How much do the electrons of Cf⁴⁺ repel?

The californium ion Cf⁴⁺ has 94 electrons and a fixed nucleus, with H = Σᵢ(−½∇ᵢ² − 98/rᵢ) + W (continuum, nonrelativistic, atomic units), where W sums 1/rᵢⱼ over 4371 pairs. Bound ⟨W⟩ and ⟨Σ1/rᵢ⟩ in an exact ground state, of energy E.

Bounds are rounded outwards (lower ones down, upper ones up). The gap and percentages come from the printed numbers.

The Hartree–Fock determinant [Rn] 5f⁸ ⁷F gives E ≤ −29814. So for any number t, a lower bound L on H + tW gives, in the ground state, t⟨W⟩ ≥ L − E ≥ L + 29814. Smearing the 94 electrons to Gaussians of width s lowers their repulsion, and their difference from a screening charge (charges q shaped like exp(−r²/a²)) has a positive Coulomb energy. Dropping that square gives Onsager's inequality W ≥ Σᵢu(rᵢ) − D, with u(r) = maxₛ[Σq erf(r/√(a² + s²))/r − 1/(√(2π)s)] and D = ΣΣqq′/√(π(a² + a′²)). That leaves independent electrons, whose lowest levels we add up. At t = 0, (q, a) = (3.6, 0.021), (15.1, 0.078), (37.8, 0.24), (36, 0.76) gives D ≤ 11338.50 (the unrounded sum of self-energies near 246, 1166, 2375, 680 and cross terms near 759, 637, 192, 2552, 803, 1927). At a few radii, with one term for each Gaussian and the smeared electron's self-energy last, adding the terms as rounded:

r | best s | u(r) | screened charge 98 − ru
0.01 | 0.011 | 162 + 215 + 177 + 53 − 36 = 571 | 92.3
0.03 | 0.016 | 107 + 204 + 176 + 53 − 25 = 515 | 82.6
0.1 | 0.035 | 36.0 + 136.2 + 166.4 + 53.1 − 11.4 = 380.3 | 60.0
0.3 | 0.082 | 12.0 + 50.3 + 114.1 + 50.5 − 4.9 = 222.0 | 31.4
1 | 0.28 | 3.60 + 15.10 + 37.80 + 33.09 − 1.42 = 88.17 | 9.8
3 | 1.2 | 1.20 + 5.03 + 12.59 + 11.97 − 0.33 = 30.46 | 6.6

Lower bounds on the filled levels of −½∇² − 98/r + u are 1s² −4245.65, 2s² −753.71, 2p⁶ −733.01, 3s² −197.69, 3p⁶ −186.92, 3d¹⁰ −166.25, 4s² −53.87, 4p⁶ −48.68, 4d¹⁰ −38.82, 4f¹⁴ −25.05, 5s² −13.80, 5p⁶ −11.65, 5d¹⁰ −7.78, 6s² −3.76, 6p⁶ −3.13, 5f⁸ −3.12, so E ≥ −18941.46 − 11338.50 ≥ −30280. That gap, 466 or 1.6% of the upper bound's size, gets divided by t, so t can't be small, while a large t distorts the atom.

The ground state's kinetic energy is |E| (virial theorem), so rescaling it gives the sharper 2|E| − t⟨W⟩ ≤ 2√(|E||L|). As |E| − √(|E||L|) grows with |E| here, 29814 may stand for |E|. The table shows both versions.

t | L | ⟨W⟩, plain | ⟨W⟩, rescaled
−1 | −44947 | ≤ 15133 | ≤ 13586
−0.7 | −39804 | ≤ 14272 | ≤ 13243
−0.5 | −36713 | ≤ 13798 | ≤ 13081
−0.3 | −33904 | ≤ 13634 | ≤ 13196
−0.2 | −32616 | ≤ 14010 | ≤ 13696
−0.15 | −32002 | ≤ 14587 | ≤ 14329
−0.07 | −31059 | ≤ 17786 | ≤ 17604
0.07 | −29554 | ≥ 3714 | ≥ 3722
0.15 | −28792 | ≥ 6813 | ≥ 6872
0.2 | −28345 | ≥ 7345 | ≥ 7437
0.3 | −27519 | ≥ 7650 | ≥ 7803
0.5 | −26113 | ≥ 7402 | ≥ 7647
0.7 | −25009 | ≥ 6864 | ≥ 7165

At t = −0.5, with u and D multiplied by 0.5, (q, a) = (2.3, 0.017), (9.9, 0.054), (30.7, 0.15), (50.7, 0.37) gives 0.5D ≤ 7764.10 (the unrounded sum of self-energies near 62.1, 362, 1253, 1386 and cross terms near 227, 264, 178, 1076, 757, 2200) and, per electron, the lower bounds 1s² −4476.48, 2s² −934.28, 2p⁶ −922.64, 3s² −330.23, 3p⁶ −323.58, 3d¹⁰ −310.84, 4s² −149.65, 4p⁶ −145.89, 4d¹⁰ −138.68, 4f¹⁴ −128.56, 5s² −81.96, 5p⁶ −79.89, 5d¹⁰ −75.96, 5f¹⁴ −70.58, 5g² −64.21, so H + tW ≥ −28948.38 − 7764.10 ≥ −36713. Hence ⟨W⟩ ≤ 2(29814 − √(29814 × 36713))/(−0.5) ≤ 13081.

At t = 0.3, with u and D multiplied by 1.3, (q, a) = (4.2, 0.023), (17.1, 0.09), (36.1, 0.3), (18.9, 1) gives 1.3D ≤ 10832.64 (the unrounded sum of self-energies near 398, 1685, 2253, 185 and cross terms near 1134, 739, 116, 2891, 472, 959) and, per electron, the lower bounds 1s² −4158.23, 2s² −693.42, 2p⁶ −667.92, 3s² −161.48, 3p⁶ −148.97, 3d¹⁰ −125.09, 4s² −33.41, 4p⁶ −28.02, 4d¹⁰ −18.02, 4f¹⁴ −4.68, 5s² −4.45, 5p⁶ −2.73, 5d¹⁰ −0.09, 6s² −0.03, 4 at the edge of the continuum −0.01, 6p⁶ −0.01, 7s² −0.01, 8s² −0.01, so H + tW ≥ −16685.54 − 10832.64 ≥ −27519. Hence ⟨W⟩ ≥ 2(29814 − √(29814 × 27519))/0.3 ≥ 7803.

So 7803 ≤ ⟨W⟩ ≤ 13081, around the determinant's 10968. The width is 48% of that value and 11 times the energy gap, and rescaling removed 12% of the plain interval. The virial theorem also gives 98⟨Σ1/rᵢ⟩ = ⟨W⟩ + 2|E|, so ⟨Σ1/rᵢ⟩ is between (7803 + 59628)/98 ≥ 688 and (13081 + 60560)/98 ≤ 752. The determinant has 2 × 97.4 + 2 × 23.2 + 6 × 23.2 + 2 × 9.2 + 6 × 9.1 + 10 × 9.1 + 2 × 4.2 + 6 × 4.1 + 10 × 4.0 + 14 × 3.8 + 2 × 2.0 + 6 × 1.9 + 10 × 1.7 + 8 × 1.3 + 2 × 0.8 + 6 × 0.8 ≈ 720, subshell by subshell. The ratio of repulsion to nuclear attraction, ⟨W⟩/(⟨W⟩ + 2|E|), lies between 0.114 and 0.180.